Ising model on the square bilayer, with J₁, J₁′, J₂, J₃, J₄ and J₅

The infinite square bilayer consists of the integer points (x, y, z) with z = 0 or 1, with metric R² = x² + y² + z². Each site has a spin σ = ±1, and H = Σ J σᵢσⱼ, counting each pair once, with couplings labelled by symmetry class.

class | R² | example | pairs per site
1 | 1 | (0,0,0) to (1,0,0), Δz = 0 | 2
1′ | 1 | (0,0,0) to (0,0,1), Δz = ±1 | 1/2
2 | 2 | (0,0,0) to (1,0,1), Δz = ±1 | 2
3 | 3 | (0,0,0) to (1,1,1) | 2
4 | 4 | (0,0,0) to (2,0,0) | 2
5 | 5 | (0,0,0) to (2,1,0), Δz = 0 | 4

Bound the ground-state energy per site, E₀, for (J₁, J₁′, J₂, J₃, J₄, J₅) = (4, 2, 1, 1, 4, 1), (4, 1, −3, −2, 2, −2), (−3, 3, 1, 1, 1, 1), (8, 3, 2, 1, 2, 1) and (6, −2, 4, 4, 4, 1).

With spatial averages C = ⟨σᵢσⱼ⟩, the energy per site is E = 2J₁C₁ + (1/2)J₁′C₁′ + 2J₂C₂ + 2J₃C₃ + 2J₄C₄ + 4J₅C₅. An inequality that holds in every state of a small cluster can be averaged over all the cluster's symmetry images. That makes it a linear constraint on these moments in any configuration, periodic or not. Below, a, b, c, … are the values on a cluster's sites, in order, and brackets give the classes of their pairs. Each step adds a constraint that the last optimum violates, and minimizes E again. The steps were picked from a wider search, with the final certificate known.

For (4, 2, 1, 1, 4, 1), E = 8C₁ + C₁′ + 2C₂ + 2C₃ + 8C₄ + 4C₅. Term by term, E ≥ −25 at the moments (C₁, C₁′, C₂, C₃, C₄, C₅) = (−1, −1, −1, −1, −1, −1).
On the straight row a (0,0,0), b (1,0,0), c (2,0,0) [ab, bc in class 1; ac in 4], ⟨(a+b+c)²⟩ = 3 + 4C₁ + 2C₄ ≥ 1, as the sum is odd, so L₁ = 1 + 2C₁ + C₄ ≥ 0. It was −2 at the last optimum; now linear programming gives E ≥ −17 at (0, −1, −1, −1, −1, −1).
On the triangle a (0,0,0), b (2,0,0), c (1,2,0) [ab in 4; ac, bc in 5], (a+b+c)² ≥ 1 gives L₂ = 1 + C₄ + 2C₅ ≥ 0. It was −2; now E ≥ −13 at (0, −1, −1, −1, −1, 0).
On (0,0,0), (2,0,0), (1,1,1) [ac, bc in 3; ab in 4], (a+b+c)² ≥ 1 gives L₃ = 1 + 2C₃ + C₄ ≥ 0. It was −2; now E ≥ −11 at (0, −1, −1, 0, −1, 0).
On (0,0,0), (2,0,0), (1,0,1) [ac, bc in 2; ab in 4], (a+b+c)² ≥ 1 gives L₄ = 1 + 2C₂ + C₄ ≥ 0. It was −2; now E ≥ −9 at (−1, −1, −1, −1, 1, −1).
The certificate is E + 9 = 4L₁ + 2L₂ + L₃ + L₄ + (1 + C₁′), in which no term is negative. From above, a search of periodic cells suggests σ = −1 only where x − y + 2z ≡ 0, 1 mod 4 (8-site cell). Per cell 8 of 16, 4 of 4, 8 of 16, 8 of 16, 16 of 16 and 16 of 32 pairs are antiparallel, and the moments are (0, −1, 0, 0, −1, 0), so E₀ = −9.
Relative to the ordering energy (a uniformly random configuration’s energy minus this one’s), 9, the gap went 178%, 89%, 44%, 22%, 0, and dropping one constraint reopens it to 89% (L₁), 44% (L₂), 22% (L₃) or 22% (L₄). The simpler choice of σ = −1 only where x + y + z ≡ 0 mod 2 (4-site cell) has moments (−1, −1, 1, −1, 1, −1), so the certificate's nonzero term is L₄ = 4, and it lies 4 above the lower bound.

For (4, 1, −3, −2, 2, −2), E = 8C₁ + (1/2)C₁′ − 6C₂ − 4C₃ + 4C₄ − 8C₅. With L₁ to L₄, E ≥ −45/2 at (−1, −1, 1, 1, 1, 1).
On (0,0,0), (0,1,0), (1,0,1) [ab in 1; ac in 2; bc in 3], (a+b−c)² ≥ 1 gives L₅ = 1 + C₁ − C₂ − C₃ ≥ 0. It was −2; now E ≥ −37/2 at (0, −1, 1, 0, −1, 1).
On the sites of L₂, (a+b−c)² ≥ 1 gives L₆ = 1 + C₄ − 2C₅ ≥ 0. It was −2; now E ≥ −29/2 at (−1, −1, 1, −1, 1, 1).
On (0,0,0), (2,1,0), (1,0,1) [ac in 2; bc in 3; ab in 5], (b+c−a)² ≥ 1 gives L₇ = 1 − C₂ + C₃ − C₅ ≥ 0. It was −2; now E ≥ −25/2 at (−1, −1, 0, 0, 1, 1).
On (0,0,0), (2,0,0), (0,1,0) [ac in 1; ab in 4; bc in 5], (a−b+c)² ≥ 1 gives L₈ = 1 + C₁ − C₄ − C₅ ≥ 0. It was −2; now E ≥ −23/2 at (−1/2, −1, 1/2, 0, 0, 1/2).
The certificate is E + 23/2 = (5/4)L₁ + 5L₅ + (13/4)L₆ + L₇ + (1/2)L₈ + (1/2)(1 + C₁′). Take σ = −1 only where 2x + y + 2z ≡ 0, 1 mod 4 (8-site cell). Per cell 12 of 16, 4 of 4, 4 of 16, 8 of 16, 8 of 16 and 8 of 32 pairs are antiparallel, which matches the optimum, so E₀ = −23/2.
Relative to the ordering energy, 23/2, the gap went 96%, 61%, 26%, 8.7%, 0, and dropping one constraint reopens it to 14% (L₁), 61% (L₅), 52% (L₆), 8.7% (L₇) or 8.7% (L₈). For general couplings the multipliers are (3J₁ + J₂ + 2J₃ + 2J₄ + 2J₅)/4 on L₁, −J₂ − J₃ on L₅, (J₂ + 2J₄ − J₁ − 2J₃ − 6J₅)/4 on L₆, J₃ − J₂ on L₇, (J₁ + J₂ − 2J₄ − 2J₅)/2 on L₈ and J₁′/2 on (1 + C₁′). Varying J₅ alone, the proof holds for −9/2 ≤ J₅ ≤ −3/2.

For (−3, 3, 1, 1, 1, 1), E = −6C₁ + (3/2)C₁′ + 2C₂ + 2C₃ + 2C₄ + 4C₅. With L₁ to L₈, E ≥ −27/2 at (1, −1, −1, −1, 1, −1).
On the sites of L₇, (a+b+c)² ≥ 1 gives L₉ = 1 + C₂ + C₃ + C₅ ≥ 0. It was −2; now E ≥ −65/6 at (1, −1, −1/3, −1/3, −1/3, −1/3).
On the sites of L₁, (a−b+c)² ≥ 1 gives L₁₀ = 1 − 2C₁ + C₄ ≥ 0. It was −4/3; now E ≥ −19/2 at (1, −1, −1, 1, 1, −1).
On the sites of L₈, (b+c−a)² ≥ 1 gives L₁₁ = 1 − C₁ − C₄ + C₅ ≥ 0. It was −2; now E ≥ −15/2 at (1/2, −1, −1/2, 0, 0, −1/2).
The certificate is E + 15/2 = (1/2)L₂ + 2L₉ + (5/2)L₁₀ + L₁₁ + (3/2)(1 + C₁′). Take σ = −1 only where y + 2z ≡ 0, 1 mod 4 (8-site cell). Per cell 4 of 16, 4 of 4, 12 of 16, 8 of 16, 8 of 16 and 24 of 32 pairs are antiparallel, which matches the optimum, so E₀ = −15/2.
Relative to the ordering energy, 15/2, the gap went 80%, 44%, 27%, 0, and dropping one constraint reopens it to 8.9% (L₂), 13% (L₉), 44% (L₁₀) or 27% (L₁₁). For general couplings the multipliers are (J₁ − J₂ − 2J₃ + 2J₄ + 6J₅)/4 on L₂, J₂ − J₃ on L₄, 2J₃ on L₉, (2J₃ + 2J₄ − 3J₁ − J₂ − 2J₅)/4 on L₁₀, (J₂ + 2J₅ − J₁ − 2J₃ − 2J₄)/2 on L₁₁ and J₁′/2 on (1 + C₁′). Varying J₄ alone, the proof holds for 0 ≤ J₄ ≤ 2. Below 0 the structure is beaten by σ = −1 only where z ≡ 1 mod 2 (2-site cell), with moments (1, −1, −1, −1, 1, 1).

For (8, 3, 2, 1, 2, 1), E = 16C₁ + (3/2)C₁′ + 4C₂ + 2C₃ + 4C₄ + 4C₅. With L₁ to L₁₁, E ≥ −39/2 at (−1, −1, −1, 1, 1, −1).
On (0,0,0), (1,0,0), (0,0,1) [ab in 1; ac in 1′; bc in 2], (a+b+c)² ≥ 1 gives L₁₂ = 1 + C₁ + C₁′ + C₂ ≥ 0. It was −2; now E ≥ −33/2 at (−1, 1, −1, 1, 1, −1).
The certificate is E + 33/2 = 4L₁ + 2L₉ + (3/2)L₁₂ + (13/2)(1 + C₁) + (1/2)(1 + C₂) + 2(1 + C₅). Take σ = −1 only where x + y ≡ 0 mod 2 (4-site cell). Per cell 8 of 8, 0 of 2, 8 of 8, 0 of 8, 0 of 8 and 16 of 16 pairs are antiparallel, which matches the optimum, so E₀ = −33/2.
Relative to the ordering energy, 33/2, the gap went 18%, 0, and dropping one constraint reopens it to 22% (L₁), 24% (L₉) or 18% (L₁₂). As C₁′ = 1 + L₁₂ − (1 + C₁) − (1 + C₂), and C₁′ ≤ 1 always, any configuration within ε of E₀ has 1 − 2ε ≤ C₁′ ≤ 1.

For (6, −2, 4, 4, 4, 1), E = 12C₁ − C₁′ + 8C₂ + 8C₃ + 8C₄ + 4C₅. With L₁ to L₁₂, E ≥ −77/5 at (−3/5, 1, −3/5, −3/5, 1/5, 1/5).
On the sites of L₅, (a+b+c)² ≥ 1 gives L₁₃ = 1 + C₁ + C₂ + C₃ ≥ 0. It was −4/5; now E ≥ −43/3 at (−1/3, 1, −1/3, −1/3, −1/3, −1/3).
On a (−1,0,0), b (0,0,0), c (1,0,0), d (0,−1,1), e (0,1,1) [ab, bc in 1; bd, be in 2; ad, ae, cd, ce in 3; ac, de in 4], ⟨(a+b+c+d+e)²⟩ = 5 + 4C₁ + 4C₂ + 8C₃ + 4C₄ ≥ 1, so L₁₄ = 1 + C₁ + C₂ + 2C₃ + C₄ ≥ 0. It was −2/3; now E ≥ −13 at (−1/2, 1, −1/2, 0, 0, −1/2).
On a (0,0,0), b (1,0,0), c (2,0,0), d (0,1,0), e (1,1,0), f (1,2,0), g (0,0,1), k (1,0,1), l (0,1,1), m (1,1,1), o (2,1,1), add these lines, whose means follow the arrows:
  2(ab + bc + be) + ad + ef + gl + lm + mo → 11C₁
  em − (ag + dl) → −C₁′
  2(bm + el + eo) + ak + ck + co + fm − al → 9C₂
  2(bl + bo) + am + cm + dk + eg + fl + fo → 10C₃
  2(ac + bf + lo) → 6C₄
  af + cd + cf + go → 4C₅
  ce − kl → 0, in a further class 2′, with R² = 2
Over 2¹¹ states the least sum is −9, so L₁₅ = 9 + 11C₁ − C₁′ + 9C₂ + 10C₃ + 6C₄ + 4C₅ ≥ 0. It was −4; now E ≥ −31/3 at (−1/6, 1, −1/6, 0, −2/3, −1/6).
On a (0,−1,0), b (1,−1,0), c (2,−1,0), d (0,0,0), e (1,0,0), f (2,0,0), g (0,1,0), k (1,1,0), l (2,1,0), m (0,0,1), o (1,0,1), p (2,0,1), add:
  ab + bc + be + ek + gk + kl + mo + op − (de + ef) → 6C₁
  −(dm + fp) → −2C₁′
  2(bo + ko) + am + cp + do + em + ep + fo + gm + lp → 12C₂
  2(bm + bp + km + kp) + ao + co + go + lo → 12C₃
  3bk + ag + cl + df + mp → 7C₄
  af + ak + bg + bl + cd + ck + dl + fg → 8C₅
Over 2¹² states the least sum is −9, so L₁₆ = 9 + 6C₁ − 2C₁′ + 12C₂ + 12C₃ + 7C₄ + 8C₅ ≥ 0. It was −2; now E ≥ −29/3 at (−1/3, 1, −1/3, 0, −1/3, 1/6).
The certificate is E + 29/3 = 3L₁ + (1/3)L₄ + (1/3)L₁₄ + (1/3)L₁₅ + (1/3)L₁₆. Take σ = −1 only where x − y + 3z ≡ 0, 1, 4 mod 6 (12-site cell). Per cell 16 of 24, 2 of 6, 16 of 24, 12 of 24, 16 of 24 and 24 of 48 pairs are antiparallel, and the moments are (−1/3, 1/3, −1/3, 0, −1/3, 0), so E₀ = −29/3.
Relative to the ordering energy, 29/3, the gap went 59%, 48%, 34%, 6.9%, 0, and dropping one constraint reopens it to 29% (L₁), 3.9% (L₄), 1.4% (L₁₄), 3.4% (L₁₅) or 6.9% (L₁₆). The simpler choice of σ = −1 only where x + y ≡ 0 mod 2 (4-site cell) has moments (−1, 1, −1, 1, 1, −1), so the certificate's nonzero term is L₁₄ = 2, and it lies (1/3)·2 = 2/3 above the lower bound.

The searches whose results were kept took 1 s.